The anatomy of a DQG certificate for SrCl, (5e, 5o)

The bond length is set to 2.59 Å. H is the Coulomb Hamiltonian of 5 electrons in the 5 natural orbitals of a ²A₁ CASSCF/def2-SVP (core potential on Sr) solution, with 11 inner orbitals (7 a₁, 2 b₁, 2 b₂) kept full. This finite model is defined by its integrals in double precision, and its lower bounds say nothing about the continuum.

Orbitals (C2v labels; main atomic weights; outer means beyond the valence shells):
1 (b₁), 2 (b₂): Cl 3pπ
3 (a₁): σ on Sr; Sr 5s 84%, Sr 5p 13%
4 (b₁), 5 (b₂): outer Cl pπ

The determinant Φ with occupations |22100⟩ and unpaired spins up lies at −489.7935 hartree. E is H's lowest doublet eigenvalue, in millihartree (mEh) from there, and −E will be called the correlation energy. Which spin and symmetry blocks of the D, Q and G conditions carry the lower bound, and which squares hold its slack?

Energy bounds are rounded outwards (lower ones down, upper ones up). The gaps and percentages that follow come from the printed numbers, except the channels' shares in Φ and Ψ, which are rounded to add up to 100%.

⟨H⟩ is linear in the one- and two-electron density matrices (the moments), so its minimum under conditions that every state obeys is a lower bound, here certified in interval arithmetic. The minimizing moments are called the optimum. With annihilators a, occupations n = a†a and their total N, ⟨B†B⟩ ≥ 0 for any linear combination B of monomials aa (D), a†a† (Q) or a†a (G). For aaa (T1) or a†aa (T2), the three-electron terms cancel in ⟨B†B + BB†⟩ ≥ 0. T2′ is ⟨B†B + CC†⟩ ≥ 0, where C is of type a†aa and B adds single annihilators to it. The moments are averaged over the doublet (Φ's and Ψ's below, too), and obey the sum rules ⟨S²⟩ = 3/4 and ⟨X(N − 5)⟩ = 0 for X = 1 or a†a. So the 5 electrons form 4 singlet and 6 triplet pairs, as do the 5 holes. The singlet operators are P(p,q) = (a_p↑a_q↓ + a_q↑a_p↓)/√2, P(p,p) = a_p↑a_p↓ and C(p,q) = (a†_p↑a_q↑ + a†_p↓a_q↓)/√2, and the triplets are represented by R(p,q) = a_p↑a_q↑ and M(p,q) = a†_p↑a_q↓. Each condition thus splits into a singlet and a triplet channel, which are matrices with a row for each operator.

Full CI (19 ²A₁ functions) gives a state Ψ with the leading weights |22100⟩ 0.9916, |11111⟩ 0.0039, |02120⟩ 0.0022, |20102⟩ 0.0022 and occupations 1.992, 1.992, 1.000, 0.008, 0.008. Ψ proves E ≤ −16.3170 and is numerically exact, so a lower bound's gap to that is its own slack. DQG gives E ≥ −16.5051 in 0.04 s, a gap of 0.1881 mEh, or 1.2% of the correlation energy.

The multipliers found write H − L = Σ w B†B, with L the bound and w ≥ 0 in mEh, up to the sum rules and the spin average. So in Φ the squares add up to −L = 16.5051 mEh. These are the largest, with the leading terms of each normalized B (all such details are uncertified).
block | terms of B that annihilate Φ | its other terms | w | ⟨B†B⟩ in Φ | product
G singlet A₁ | 0.68 C(1,4) + 0.68 C(2,5) + … | 0.24 C(3,3) + 0.07 C(4,1) + 0.07 C(5,2) − 0.06 C(1,1) − 0.06 C(2,2) | 1105 | 0.011 | 12.2
G triplet A₁ | 0.62 M(1,4) + 0.62 M(2,5) + 0.26 M(4,4) + … | −0.03 M(4,1) − 0.03 M(5,2) + … | 764 | 0.0023 | 1.76
Q singlet A₁ | 0.71 P†(1,1) + 0.71 P†(2,2) + … | 0.04 P†(4,4) + 0.04 P†(5,5) | 260 | 0.0031 | 0.806
D singlet A₁ | 0.71 P(4,4) + 0.71 P(5,5) + … | 0.04 P(1,1) + 0.04 P(2,2) | 249 | 0.0031 | 0.772
That is 94% of the sum.

In Ψ they add up to the gap, and the bound would be exact if every B annihilated Ψ. These are the largest there.
block | terms of B that annihilate Φ | its other terms | w | ⟨B†B⟩ in Ψ | product
G singlet A₁ | 0.68 C(1,4) + 0.68 C(2,5) + … | 0.24 C(3,3) + 0.07 C(4,1) + 0.07 C(5,2) − 0.06 C(1,1) − 0.06 C(2,2) | 1105 | 0.000050 | 0.0553
G singlet A₁ | −0.18 C(1,4) − 0.18 C(2,5) − 0.13 C(4,4) + … | 0.89 C(3,3) − 0.22 C(1,1) − 0.22 C(2,2) + … | 134 | 0.00017 | 0.0228
G singlet A₁ | 0.53 C(4,4) − 0.53 C(5,5) + … | 0.46 C(1,1) − 0.46 C(2,2) | 84.5 | 0.00018 | 0.0152
G singlet A₂ | 0.53 C(4,5) + 0.53 C(5,4) + 0.46 C(1,2) + … | none above 0.01 | 84.5 | 0.00018 | 0.0152
That is 58% of the sum.

Each channel's share of those two sums, over all its squares before rounding, and the bound without it:
channel | rows | in Φ | in Ψ | E ≥ without it | factor on the gap
D singlet | 15 | 5% | 12% | −16.853 | ×2.85
D triplet | 10 | < 1% | 3% | −16.745 | ×2.28
Q singlet | 15 | 5% | 1% | −17.005 | ×3.66
Q triplet | 10 | < 1% | 1% | −16.5132 | ×1.04
G singlet | 25 | 76% | 72% | −52.0 | ×190
G triplet | 25 | 14% | 11% | −18.197 | ×9.99

Without the G singlet, the optimum violates G, for example on orbitals 1, 2 [Cl 3pπ] and 4, 5 [outer Cl pπ]. Take B₁ = a†₅↑a₂↑, B₂ = a†₅↓a₂↓ and B₃ = a†₁↑a₄↑.
rounded mean of | Ψ | optimum
B₁†B₁ = n₂↑(1−n₅↑) = n₂↑ − n₂↑n₅↑ | 0.996 | 0.985
B₂†B₂ = n₂↓(1−n₅↓) = n₂↓ − n₂↓n₅↓ | 0.996 | 0.985
B₃†B₃ = (1−n₁↑)n₄↑ = n₄↑ − n₁↑n₄↑ | 0.004 | 0.015
B₁†B₂ = a†₂↑a₅↑a†₅↓a₂↓ = −a†₂↑a†₅↓a₅↑a₂↓ | 0.002 | 0.000
B₁†B₃ = a†₂↑a₅↑a†₁↑a₄↑ = a†₁↑a†₂↑a₅↑a₄↑ | −0.027 | −0.121
B₂†B₃ = a†₂↓a₅↓a†₁↑a₄↑ = a†₁↑a†₂↓a₅↓a₄↑ | −0.034 | −0.120
For B = B₁ + B₂ + 6B₃, the last column gives ⟨B†B⟩ = 0.985 + 0.985 + 36×0.015 + 2×0.000 − 12×0.121 − 12×0.120 = −0.382, against 1.408 in Ψ.

Without the G triplet, the optimum violates G, for example on orbitals 1 [Cl 3pπ] and 4 [outer Cl pπ]. Take B₁ = a†₄↑a₄↓ and B₂ = a†₁↑a₁↓.
rounded mean of | Ψ | optimum
B₁†B₁ = (1−n₄↑)n₄↓ = n₄↓ − n₄↑n₄↓ | 0.0019 | 0.0001
B₂†B₂ = (1−n₁↑)n₁↓ = n₁↓ − n₁↑n₁↓ | 0.0019 | 0.0001
B₁†B₂ = a†₄↓a₄↑a†₁↑a₁↓ = a†₁↑a†₄↓a₄↑a₁↓ | −0.0018 | −0.0018
In the last column the cross term's size exceeds the Cauchy–Schwarz limit √(0.0001×0.0001) = 0.0001. For B = B₁ + B₂, ⟨B†B⟩ = 0.0001 + 0.0001 − 2×0.0018 = −0.0034, against 0.0002 in Ψ.

Without the Q singlet, the optimum violates Q, for example on orbitals 1 [Cl 3pπ] and 3 [σ on Sr]. Take B₁ = a†₁↑a†₁↓ and B₂ = a†₃↑a†₃↓.
rounded mean of | Ψ | optimum
B₁†B₁ = (1−n₁↑)(1−n₁↓) = 1 − n₁↑ − n₁↓ + n₁↑n₁↓ | 0.002 | 0.002
B₂†B₂ = (1−n₃↑)(1−n₃↓) = 1 − n₃↑ − n₃↓ + n₃↑n₃↓ | 0.000 | 0.000
B₁†B₂ = a₁↓a₁↑a†₃↑a†₃↓ = a†₃↑a†₃↓a₁↓a₁↑ | 0.000 | −0.021
In the last column B₂ has a mean square of about zero, which by Cauchy–Schwarz leaves no room for such a cross term. For B = B₁ + B₂, ⟨B†B⟩ = 0.002 + 0.000 − 2×0.021 = −0.040, against 0.002 in Ψ.

Without the D singlet, the optimum violates D, for example on orbitals 3 [σ on Sr] and 4 [outer Cl pπ]. Take B₁ = a₄↓a₄↑ and B₂ = a₃↓a₃↑.
rounded mean of | Ψ | optimum
B₁†B₁ = n₄↑n₄↓ | 0.002 | 0.003
B₂†B₂ = n₃↑n₃↓ | 0.000 | 0.000
B₁†B₂ = a†₄↑a†₄↓a₃↓a₃↑ | 0.000 | −0.007
In the last column B₂ has a mean square of about zero, which by Cauchy–Schwarz leaves no room for such a cross term. For B = B₁ + B₂, ⟨B†B⟩ = 0.003 + 0.000 − 2×0.007 = −0.011, against 0.002 in Ψ.

Without the D triplet, the optimum violates D, for example on orbitals 1 [Cl 3pπ] and 4 [outer Cl pπ]. For B = a₄↑a₁↑, B†B = n₁↑n₄↑ has the mean 0.00009 in Ψ, but −0.00010 in that optimum.

Dropping a single symmetry block of G gives these lower bounds, and factors on the gap.
symmetry | rows | singlet | triplet
A₁ | 9 | −52.0 (×190) | −18.149 (×9.74)
A₂ | 8 | −17.643 (×7.05) | −16.5051 (×1.00)
B₁ | 4 | −16.5051 (×1.00) | −16.5051 (×1.00)
B₂ | 4 | −16.5051 (×1.00) | −16.5051 (×1.00)

Adding three-index channels to DQG, one at a time:
added | rows | E ≥ | gap closed | seconds
T1 doublet | 40 | −16.3893 | 62% | 0.06
T1 quartet | 10 | −16.4494 | 30% | 0.05
T2′ doublet | 130 | −16.3307 | 93% | 0.1
T2′ quartet | 50 | −16.3901 | 61% | 0.08
all four | 230 | −16.3307 | 93% | 0.2